²²Ne in the d5/2–s1/2–d3/2 shell model with a surface delta force, spin 2

²²Ne is modelled as two protons and four neutrons outside an inert ¹⁶O core, in the finite basis of the orbits 0d5/2, 1s1/2 and 0d3/2 at ε = 0, 0.9 and 5.1 MeV. They interact only through the surface delta force −4πA δ(Ω₁₂), with all radial integrals set to 1 and A = 1.2 MeV for pairs of isospin 0 and 1 MeV for isospin 1. Bound E, the lowest of the 777 levels with spin I = 2.

Bounds are rounded outwards (lower ones down, upper ones up). Gaps come from the printed numbers, and each set of other percentages is rounded to sum to 100%, counting any unlisted rest.

Diagonal elements of the interaction V, in MeV:
d5/2–d5/2, J = 0…5: −3.00, −1.95, −0.69, −1.10, −0.29, −1.71
d5/2–s1/2, J = 2, 3: −0.96, −2.40 (T = 0) and −1.20, 0 (T = 1)
d5/2–d3/2, J = 1…4: −4.32, −1.71, −0.89, −1.71 (T = 0) and 0, −0.34, 0, −1.14 (T = 1)
s1/2–s1/2, J = 0, 1: −1.00, −1.20
s1/2–d3/2, J = 1, 2: −2.40, −1.44 (T = 0) and 0, −0.80 (T = 1)
d3/2–d3/2, J = 0…3: −2.00, −1.44, −0.40, −1.44
Between J = 0 pairs in d5/2, s1/2, d3/2, V ≈ [−3.00, −1.73, −2.45; −1.73, −1.00, −1.41; −2.45, −1.41, −2.00].

Average over all determinants of protons (d5/2)², neutrons (d5/2)⁴. Pair counts times means of the unrounded V, isospin 0 then 1, are (14/3)·(−1.543) + (31/3)·(−0.600) for d5/2–d5/2. With Σε = 0, this centroid, taken without regard to spin, is −13.40.

H is the sum over 15 pairs of V + (ε₁ + ε₂)/5, whose lowest eigenvalues, with their (J, T), are at least −6.502 (1, 0), −5.389 (0, 1), −3.867 (3, 0) and −3.271 (2, 0). So E ≥ 15·(−6.502) ≥ −97.53. By Yang's bound one pair state holds at most 6·20/(2·24) = 5/2 pairs, so filling the multiplets gives E ≥ (15/2)·(−6.502) + (15/2)·(−5.389) ≥ −89.19.

Minimizing ⟨H⟩ over two-body density matrices that obey necessary conditions gives a lower bound. Coupled to good angular momentum, the matrix has 63 entries, with ⟨I²⟩ = 6 (which fixes the spin only on average) and ⟨T²⟩ ≥ 2. D, Q and G require ⟨O†O⟩ ≥ 0 for O = aa, a†a† and a†a, and T1 and T2 require ⟨O†O + OO†⟩ ≥ 0 for a†a†a† and a†a†a, in blocks labelled by the rank and isospin of O. Where a row's optimum clearly violates a block not yet imposed, one is named. The last row gives up isospin averaging, to fix exactly Z = 2 valence protons.
conditions | blocks, largest size | E ≥ | gap | violated eigenvalue | time
D | 10, 5 | −59.26 | 223% | G(1, 0): −1.4 | 30 ms
DQ | 20, 5 | −59.26 | 223% | G(1, 0): −1.4 | 50 ms
DG | 22, 8 | −36.87 | 65% | T2(5/2, 1/2): −0.14 | 60 ms
DQG | 32, 8 | −36.87 | 65% | T2(5/2, 1/2): −0.14 | 80 ms
+T1 | 45, 22 | −36.87 | 65% | T2(5/2, 1/2): −0.14 | 0.2 s
+T2 | 60, 66 | −31.59 | 28% | – | 0.8 s
+sharp Z | 64, 130 | −29.17 | 11% | – | 12 s
From above, diagonalization (3,456 states, 0.2 s) gives −27.60. So −29.17 ≤ E ≤ −27.60 MeV, with the lower bound from the +sharp Z row, whose own certificate isn't printed. Gaps to that upper bound are shares of 14.20 MeV, the trial state's gain below the centroid.

In the trial state, the DQG certificate's squares make up its gap of 9.27 MeV (G 75%, D 25%). Of its 12 G blocks, these matter most. Listed, from unrounded values, are the lowest eigenvalue at the DQ optimum, the MeV lost if the block is dropped, its squares' value in the trial state, and the main transitions in its leading square.
block | eigenvalue | loss | value | transitions
(1, 0) | −1.44 | 3.7 | 0.39 | 50% d3/2→d5/2, 25% d3/2→d3/2, 12% s1/2→s1/2
(3, 0) | −0.76 | 1.2 | 1.57 | 37% d3/2→d5/2, 25% d5/2→s1/2, 16% s1/2→d5/2
(2, 1) | −0.13 | 0.84 | 1.90 | 30% d3/2→s1/2, 19% s1/2→d5/2, 15% d5/2→d5/2
(2, 0) | −0.82 | 0.78 | 1.08 | 44% d3/2→s1/2, 34% d3/2→d5/2, 11% s1/2→d3/2
(1, 1) | −0.52 | 0.40 | 1.52 | 44% d3/2→d5/2, 19% d5/2→d5/2, 15% d5/2→d3/2
(3, 1) | −0.08 | 0.0072 | 0.48 | 35% d5/2→d5/2, 28% d5/2→s1/2, 19% s1/2→d5/2

The orbits' occupations (uncertified), and the number of pairs in the fullest J = 0 isotriplet:
optimum | d5/2 | s1/2 | d3/2 | pairs
DQ | 3.57 | 1.44 | 0.99 | 10.00
DQG | 3.52 | 1.46 | 1.02 | 1.60
+T1 | 3.52 | 1.46 | 1.02 | 1.60
+T2 | 3.95 | 1.37 | 0.67 | 1.46
diagonalization | 4.17 | 1.26 | 0.57 | 1.28

The lowest level of each of these spins, with the same H, has these two lower bounds and upper bound:
I | DQG | +T2, proton number fixed exactly | E ≤
0 | −37.49 | −29.99 | −29.14
2 | −36.87 | −29.17 | −27.60
4 | −34.89 | −27.10 | −25.14
6 | −31.21 | −23.54 | −21.46
8 | −25.48 | −17.82 | −15.91
10 | −17.23 | −9.14 | −9.13
These figures can't order I = 2 against I = 0. Above the I = 0 level, I = 4 lies at 2.04 to 4.85, I = 6 lies at 5.60 to 8.53 and I = 8 lies at 11.32 to 14.08 MeV, and I = 10 lies above it too. A mixture of the I = 0 and 10 trial states has the same ⟨I²⟩ as I = 2 and an energy of at most −28.04, so no further positivity condition could lift that spin's bound above that energy.